Boundary terms in a cluster bound for the infinite-U Hubbard model on a chain with triangles, 7-rings and four sites per cell at n = 7/8

Spin-½ electrons move on an infinite one-dimensional lattice with sites A, B, C and D in each cell, and the operators c are projected so that no site is doubly occupied. Each cell's bonds, with the far end's cell offset in brackets, are of four types:
  α: A–C, A–D
  β: C–D
  γ: A–B(1), B–A(1)
  δ: C–D(1)
Coordination numbers are 4 for A, 2 for B, and 3 for C and D.

  H = −Σ_bonds t T_ij,

with T_ij = Σ_σ (c†_iσ c_jσ + h.c.) and n_i = n_i↑ + n_i↓. Here t = 1. There are n = 7/8 electrons per site, or 7/2 per cell, and e is the ground-state energy per site.

Take the cluster A0 B0 C0 D0 A1 D1, with sites numbered 1 to 6 in that order. Sites are named by position, so B1 is site B of cell 1. Which equalities between the means of equivalent operators raise its lower bound on e most, once the weights of H's own terms are optimized?

Bounds are rounded outwards (lower ones down, upper ones up). Gaps and percentages come from the printed numbers.

Averaging a ground state over the lattice's symmetries keeps its energy and gives equivalent terms equal means. The equivalent sites are C ~ D. So if a cluster operator h has the same total coefficient, for each type of term, as one cell of H − μ Σ n_i, then 4e − 3.5μ = ⟨h⟩, which is at least the lowest level λ of h over all sectors of particle number and Sᶻ. Each bound has its own best μ, and a cluster's means refer to a mixture of the lowest states of h with the right density. The cluster has the bonds α 13 14 56, β 34, γ 25, δ 36. Equal weights give
  h = −(2/3)(T_13 + T_14 + T_56) − (T_34 + T_36) − 2 T_25 − μ[0.5(n_1 + n_5) + n_2 + (2/3)(n_3 + n_4 + n_6)],
and e ≥ −0.40415 at μ ≈ 3.23. The largest sector has 90 states. Some of the means that should agree are (uncertified)
  T_13 0.147, T_14 0.100, T_56 0.385;
  n_1 0.949, n_5 0.662;
  n_3 0.894, n_4 0.951, n_6 0.890.
The optimized weights, at μ = 3.1, round to
  h = −0.44 T_13 − 0.84 T_14 − 0.72 T_56 − T_34 − 2 T_25 − T_36 − 1.16 n_1 − 1.94 n_5 − 3.1 n_2 − 2.49 n_3 − 1.92 n_4 − 1.79 n_6.
With 0, 1, 2, … electrons the lowest levels are about 0.00, −4.69, −8.51, −10.79, −12.09, −12.402, −12.400. The proved minimum gives e ≥ [−12.40175 + 3.1 × 3.5]/4 ≥ −0.38794. A separate certificate, not shown, has less rounded coefficients, and its own minimum over all particle numbers gives −0.38785.

Upper bounds come from trial states. Uncorrelated sites, filled at random, have energy 0. A Fermi sea with one fixed spin direction on each site (a net spin of 0.44 per site) gives e ≤ −0.27744. Matrix-product states of bond dimension 16, 40 and 100 give e ≤ −0.34449, −0.34731 and −0.34783. A gap is the distance from a lower bound to −0.34783, relative to the energy 0.34783 gained over the uncorrelated sites.

If operators F and G are equivalent in the lattice, a multiple of F − G may be added to h, and the best one forces ⟨F⟩ = ⟨G⟩. We write S_i for the spin at i and S_ij = ½ c†_i σ c_j + h.c. (σ being the Pauli matrices). For the five types of operator whose means disagree most, among simple ones on up to three orbitals, imposing just the most violated relation gives
  S_5·S_6 − S_1·S_4, with mean 0.333: e ≥ −0.38785;
  n_4 S_1·S_3 − n_3 S_1·S_4, with mean 0.274: e ≥ −0.38714;
  n_2 S_1·S_3 − n_2 S_1·S_4, with mean 0.223: e ≥ −0.38754;
  n_1 S_5·S_6 − n_5 S_1·S_3, with mean 0.073: e ≥ −0.38785;
  n_3 S_5·S_6 − n_6 S_1·S_3, with mean 0.070: e ≥ −0.38785.
Each step below makes such trials and keeps the best, reoptimizing all coefficients. An arrow is a translation, and ~ another symmetry.
step | F | G | their sites | ⟨F⟩, ⟨G⟩ before | both after | lower bound | its rise as a share of the starting gap
1 | n_4 S_1·S_3 | n_3 S_1·S_4 | D0 A0 C0 ~ C0 A0 D0 | −0.010, −0.284 | −0.218 | −0.38714 | 1.8%
2 | n_2 S_1·S_4 | n_2 S_1·S_3 | B0 A0 D0 ~ B0 A0 C0 | −0.271, −0.301 | −0.263 | −0.38522 | 4.8%
3 | S_5·S_6 | S_1·S_3 | A1 D1 ~ A0 C0 | −0.053, −0.298 | −0.293 | −0.38522 | 0%
4 | S_6·S_13 | S_3·S_56 | D1 A0 C0 ~ C0 A1 D1 | −0.021, −0.143 | −0.024 | −0.38518 | 0.1%

At step 2 the largest mismatch, 0.260 between S_5·S_6 and S_1·S_3, would have gained almost nothing, against 0.00192 for the one kept.

Optimizing the weights of H's terms imposes 5 relations and gives −0.38785. Whole families add to that:
family | more relations | lower bound | share of that gap closed
+ n_k S_i·S_j | 11 | −0.38434 | 8.8%
+ S_i·S_j | 4 | −0.38713 | 1.8%
+ the families on up to two orbitals together | 10 | −0.38601 | 4.6%
+ the families on up to three orbitals together | 46 | −0.38362 | 11%
The single families' largest mismatches at the optimized weights are n_4 S_1·S_3 −0.010 against n_3 S_1·S_4 −0.284; S_5·S_6 −0.052 against S_1·S_4 −0.385.
The families T_ij, n_i n_j, n_k T_ij, S_k·S_ij and n_k n_i n_j, with 31 relations in all, gain next to nothing alone and have no row. The last row took 0.3 s from a warm start, and the four chosen relations reach 63% of its gain over their starting point.

The gap 0.03579 of the best bound splits among the terms of H by the difference of their uncertified means:
term | coefficient per site | mean in the bound | in the best trial state | part of the gap
T_ij on α bonds | −0.5 | 0.2923 | 0.2848 | 0.0038
T_ij on β bonds | −0.25 | 0.2684 | 0.2664 | 0.0005
T_ij on γ bonds | −0.5 | 0.2086 | 0.1552 | 0.0267
T_ij on δ bonds | −0.25 | 0.2642 | 0.2449 | 0.0048

Result: −0.38362 ≤ e ≤ −0.34783, a gap of 10%. The lower bound comes from adding the families on up to three orbitals together, by a separate certificate that is not shown. The best mean-field energy found, −0.27744, is too high by 0.07039 to 0.10618.